A renormalized lower bound for the spin-1 XYZ chain with off-diagonal exchange

Each site n ∈ ℤ has a spin Sₙ of length 1 (ħ = 1), and

H = Σₙ [−SˣₙSˣₙ₊₁ − 0.75 SʸₙSʸₙ₊₁ − 0.2 SᶻₙSᶻₙ₊₁ + 0.25 (SᶻₙSˣₙ₊₁ + SˣₙSᶻₙ₊₁)].

Bound the ground-state energy per site, e, by consistent marginals that a matrix-product tensor compresses.

Bounds are rounded outwards (lower ones down, upper ones up). Gaps come from the printed numbers.

Take the matrix-product state with A(+) = [[−23, −8], [8, −3]], A(0) = [[25, −3], [3, 9]] and A(−) = [[−12, 8], [−8, 1]]. On the entries 11, 12, 22 of a symmetric M, its transfer map M → ΣAMAᵀ is [[1298, 26, 137], [−13, 145, 5], [137, −10, 91]], with leading eigenvalue 1313.09. Contracting with the left and right fixed points [[0.899, 0.010], [0.010, 0.101]] and [[0.899, −0.010], [−0.010, 0.101]] (shown rounded) gives ⟨SˣₙSˣₙ₊₁⟩ = 0.8737, ⟨SʸₙSʸₙ₊₁⟩ = 0.1163, ⟨SᶻₙSᶻₙ₊₁⟩ = −0.0069 and ⟨SᶻₙSˣₙ₊₁ + SˣₙSᶻₙ₊₁⟩ = −0.5835, so e ≤ −1.1054. Bond dimension χ = 32 gives e ≤ −1.10640. The best product state found has −1.07170, which puts the correlation energy at about 0.03470. Gaps to −1.10640, in brackets below, are fractions of that.

Minimizing the energy over density matrices of a window whose left and right marginals agree gives e ≥ −1.25001 on 2 sites (414%), −1.133 on 3 (77%), −1.1141 on 4 (22%) and −1.1087 on 5 (6.6%), the last in 8 s.

Beyond four sites, keep only ω = (1⊗W⊗1)ρ(1⊗W⊗1)ᵀ, of side 9χ², where W sends the inner spins to the product of their matrices: ++ → [[465, 208], [−208, −55]], +0 → [[−599, −3], [191, −51]], +− → [[340, −192], [−72, 61]], 0+ → [[−599, −191], [3, −51]], 00 → [[616, −102], [102, 72]], 0− → [[−276, 197], [−108, 33]], −+ → [[340, 72], [192, 61]], −0 → [[−276, 108], [−197, 33]], −− → [[80, −88], [88, −63]], and so on. If R and L multiply in one more spin's matrix on the right and on the left, the next length's ω′ ⪰ 0 has tr_right ω′ = (1⊗R)ω(1⊗R)ᵀ and tr_left ω′ = (L⊗1)ω(L⊗1)ᵀ. The true state meets all these conditions whatever the tensor, so each entry below is a lower bound on e. A column ends when it stalls, closes the gap or grows costly.

sites | side of ρ | the tensor above | a χ = 3 tensor with energy −1.10636
6 | 729 | −1.1091 (7.8%), 0.3 s | −1.10716 (2.2%), 2 s
8 | 6561 | −1.1091 (7.8%), 0.4 s | −1.10665 (0.72%), 4 s
12 | 3¹² | not run | −1.10663 (0.66%), 10 s
16 | 3¹⁶ | not run | −1.10663 (0.66%), 14 s

Compression leaves a gap of 0.00023 at best in this table, 10 times smaller than the 0.00230 of five full sites. A random χ = 2 tensor gives −1.1092 (8.1%) on 12 sites. Altogether −1.10663 ≤ e ≤ −1.10640. The lower bound comes from the table's entry for 16 sites and χ = 3, and the upper from the state with χ = 32, by separate certificates that are not printed.

uncertified mean | optimum on 16 sites, χ = 3 | a trial state of large χ
SˣₙSˣₙ₊₁ | 0.8746 | 0.8760
SʸₙSʸₙ₊₁ | 0.1284 | 0.1260
SᶻₙSᶻₙ₊₁ | −0.0222 | −0.0221
SᶻₙSˣₙ₊₁ + SˣₙSᶻₙ₊₁ | −0.5605 | −0.5613